A waveguide of width 4 with two bulges

x | 0 | 4 | 6 | 10 | 12 | 14 | 20
ceiling | 4 | 5 | 6 | 7 | 5 | 8 | 4
floor | 0 | 0 | 0 | 0 | 0 | 0 | 0

Two hard walls run straight between these heights, and level beyond them. Bound the eigenvalues λₙ of −∇² below the continuum.

Bounds are rounded outwards (lower ones down, upper ones up), and all levels with the potential V are rounded down. Gaps and percentages come from the printed numbers, and those over 300% keep two significant digits.

The continuum's edge is π²/16 = 0.6168503. A cross-section of width w costs at least V = π²/w², so the lowest level of −f″ + Vf is a lower bound. Trial states f(x) times the local transverse ground state instead see W = V + (π²(a² + ab + b²)/3 + (a − b)²/4)/w², where a and b are the floor's and ceiling's slopes. So every level of −f″ + Wf is an upper bound (Born–Huang).

x | w | a, b | Ww²
0 to 4 | 4 to 5 | 0, 1/4 | 49π²/48 + 1/64 = 10.09
4 to 6 | 5 to 6 | 0, 1/2 | 13π²/12 + 1/16 = 10.75
6 to 10 | 6 to 7 | 0, 1/4 | 49π²/48 + 1/64 = 10.09
10 to 12 | 7 to 5 | 0, −1 | 4π²/3 + 1/4 = 13.41
12 to 14 | 5 to 8 | 0, 3/2 | 7π²/4 + 9/16 = 17.83
14 to 20 | 8 to 4 | 0, −2/3 | 31π²/27 + 1/9 = 11.44

At the energy edge − κ², the solution that decays on the left starts with f′/f = κ. By Sturm, a level lies lower exactly if f has a node or ends with f′/f < −κ. In unit steps, integrate with each step's least V at κ = 0.62, and with its largest W at κ = 0.5. The integration carries unrounded values.

to x | w there | least V | f′/f | largest W | f′/f
1 | 17/4 | 0.546 | 0.579 | 0.631 | 0.509
2 | 9/2 | 0.487 | 0.531 | 0.559 | 0.466
3 | 19/4 | 0.437 | 0.483 | 0.498 | 0.409
4 | 5 | 0.395 | 0.437 | 0.447 | 0.349
5 | 11/2 | 0.326 | 0.371 | 0.430 | 0.306
6 | 6 | 0.274 | 0.302 | 0.356 | 0.225
7 | 25/4 | 0.253 | 0.248 | 0.280 | 0.111
8 | 13/2 | 0.234 | 0.199 | 0.258 | −0.002
9 | 27/4 | 0.217 | 0.153 | 0.239 | −0.136
10 | 7 | 0.201 | 0.105 | 0.221 | −0.337
11 | 6 | 0.201 | 0.067 | 0.372 | −0.499
12 | 5 | 0.274 | 0.101 | 0.536 | −0.641
13 | 13/2 | 0.234 | 0.093 | 0.713 | −0.778
14 | 8 | 0.154 | 0.012 | 0.422 | −3.059
15 | 22/3 | 0.154 | −0.068 | 0.213 | node
16 | 20/3 | 0.184 | −0.127 | 0.257 | –
17 | 6 | 0.222 | −0.157 | 0.318 | –
18 | 16/3 | 0.274 | −0.137 | 0.402 | –
19 | 14/3 | 0.347 | −0.031 | 0.525 | –
20 | 4 | 0.453 | 0.180 | 0.715 | –

The first ends above −0.62 with no node, so no level is below 0.2324. The second has a node, so λ₁ ≤ 0.3669. These and finer steps give these levels, where with V only the first is a bound:

step | levels with V | with W
1 | 0.2423, 0.3383, 0.4757, 0.5861 | 0.3598, 0.4366, 0.5822
1/4 | 0.2637, 0.3520, 0.4991, 0.6025 | 0.3369, 0.4043, 0.5577
1/32 | 0.2704, 0.3565, 0.5063, 0.60705 | 0.3302, 0.3967, 0.5504

Cutting off a lead 1.5 widths down with a Robin wall of coefficient κ leaves a tail that costs at least its threshold minus κ². So λₙ is at least the smaller of that and the cut region's n-th level, which finite elements bound by Lehmann–Goerisch. The same functions, with tails that decay at the rate κ, give upper bounds. Binding is the edge minus the upper bound.

n | κ | lower | upper | binding/edge | gap/binding
1 | 0.5611 | 0.301863 | 0.301868 | 51.1% | 0.0016%
2 | 0.4894 | 0.377213 | 0.377215 | 38.8% | 0.00083%
3 | 0.295 | 0.529761 | 0.529766 | 14.1% | 0.0057%
4 | 0.02377 | 0.6162798 | 0.6162842 | 0.092% | 0.78%

Neumann cuts at x = 0 and 20 leave level 5 at or above 0.7457, so exactly four levels lie below the edge. Of the binding energies of the first four, in steps of 1/32, V gives 110%, 109%, 127% and 1700%, and W gives 91%, 92%, 76% and nothing.